Quantum bond vibrations in a C₁₂H₁₀⁺ skeleton with one four-membered ring and one six-membered ring

In a Su–Schrieffer–Heeger model without Coulomb terms, 11 π electrons in all, each of spin ½, move on 12 carbon atoms, bonded along 1–2–3–4–5–6–3, 4–10–9–8–7–5, 8–11–12. The one-electron matrix h has −t on each of the 13 bonds, and each t is the coordinate of its own untruncated oscillator, with the potential (t − 1)²/κ and the quantum ω. In units of an unstrained bond's hopping, κ = 0.5 and ω = 0.1. Enclose the ground energy E, counted from the free oscillators' zero-point energy.

Bounds are rounded outwards (lower ones down, upper ones up), and both terms of a bond's energy are rounded so as to lower it. The tables' gaps come from the printed numbers.

At t = 1, det(x + h) = x¹² − 13x¹⁰ + 58x⁸ − 111x⁶ + 93x⁴ − 28x² + 1. The occupied Hückel levels are −2.457, −1.864, −1.242, −1.162, −0.747, −0.203, the last singly, which before rounding give −15.145. A Lewis structure that doubles 1–2, 3–6, 4–10, 5–7, 8–9, at t = 1.5, gives E ≤ −5·2.5 = −12.5.

At any geometry the electrons' energy is at least −tr|X| − μ, with X = h − μ, and tr|X| ≤ tr(A + XA⁻¹X)/2 for every matrix A > 0. That is quadratic in the t's, so H lies above a set of softened harmonic oscillators. For μ = 0 and a diagonal A, each atom adds −A/2. A bond gains −ct², with c the mean of 1/A on its two atoms, and its ground energy is −c/(1 − κc) + (ω/2)(√(1 − κc) − 1).
A = 2, as in McClelland's bound, gives E ≥ −12·1 − 13(0.6667 + 0.0067) = −20.7542. Better, take A = 1.4 on the two atoms with one bond, 1.9 on the six atoms with two bonds and 2.3 on the four atoms with three bonds:
two bonds of type 1–2: c = 165/266, 1 − κc = 367/532, energy −0.8992 − 0.0085
one bond of type 2–2: c = 10/19, 1 − κc = 14/19, energy −0.7143 − 0.0071
eight bonds of type 2–3: c = 210/437, 1 − κc = 332/437, energy −0.6326 − 0.0065
two bonds of type 3–3: c = 10/23, 1 − κc = 18/23, energy −0.5556 − 0.0058
So E ≥ −(2·1.4 + 6·1.9 + 4·2.3)/2 − 2·0.9077 − 1·0.7214 − 8·0.6391 − 2·0.5614 = −20.4724.

From above, relaxing the bonds to t = 1 + κp, with p the bond order, moves the levels to −3.10, −2.38, −1.69, −1.53, −1.08, −0.34, at an elastic cost of 2.392. From the unrounded levels, that determinant gives E ≤ −17.519, and mixing in states with one phonon and one electron–hole pair gives E ≤ −17.555 (30 ms). The tables give upper minus lower bound relative to the upper bound's gain over Hückel, here 2.410. The choice A = |X|, with μ at the Fermi level, makes the inequality exact at one geometry, but here μ lies on the half-filled level, so |X| is singular. The first two rows are worked above, and the last bound is a separate certificate with a full matrix A.
A | E ≥ | gap
a number | −20.7542 | 133%
by number of bonds | −20.4724 | 121%
optimized (20 ms) | −17.838 | 12%

The optimized A leaves frequencies of 0.25, 0.57, 0.61, 0.64, 0.68, 0.70, 0.72, 0.76, 0.82, 0.84, 0.84, 0.86, 0.89 times ω. Against the determinant it loses 0.319, 40% of that in the potential's minimum and 60% in zero-point energy, while the phonon admixture gains 0.036. Uncertified:
bonds | relaxed t | mean t in the lower bound
1–2 | 1.43 | 1.43
2–3 | 1.24 | 1.23
3–4 | 1.16 | 1.16
3–6 | 1.31 | 1.30
4–5 | 1.22 | 1.21
4–10, 5–7 | 1.34 | 1.33
5–6 | 1.20 | 1.20
7–8 | 1.29 | 1.29
8–9 | 1.30 | 1.29
8–11 | 1.19 | 1.19
9–10 | 1.32 | 1.32
11–12 | 1.46 | 1.45

one change | range of relaxed t | E ≥, optimized A | E ≤ | gap
ω = 0.03 | as above | −17.698 | −17.530 | 7.0%
ω = 0.3 | as above | −18.179 | −17.614 | 23%
ω = 0.5 | as above | −18.476 | −17.665 | 32%
ω = 1 | as above | −19.138 | −17.762 | 53%
κ = 0.1 | 1.03 to 1.09 | −15.722 | −15.625 | 20%
κ = 0.2 | 1.07 to 1.18 | −16.257 | −16.107 | 16%
κ = 0.3 | 1.10 to 1.27 | −16.785 | −16.589 | 14%
κ = 1.2 | 1.36 to 2.12 | −21.566 | −20.957 | 10%
κ = 1.5 | 1.44 to 2.41 | −23.187 | −22.426 | 10%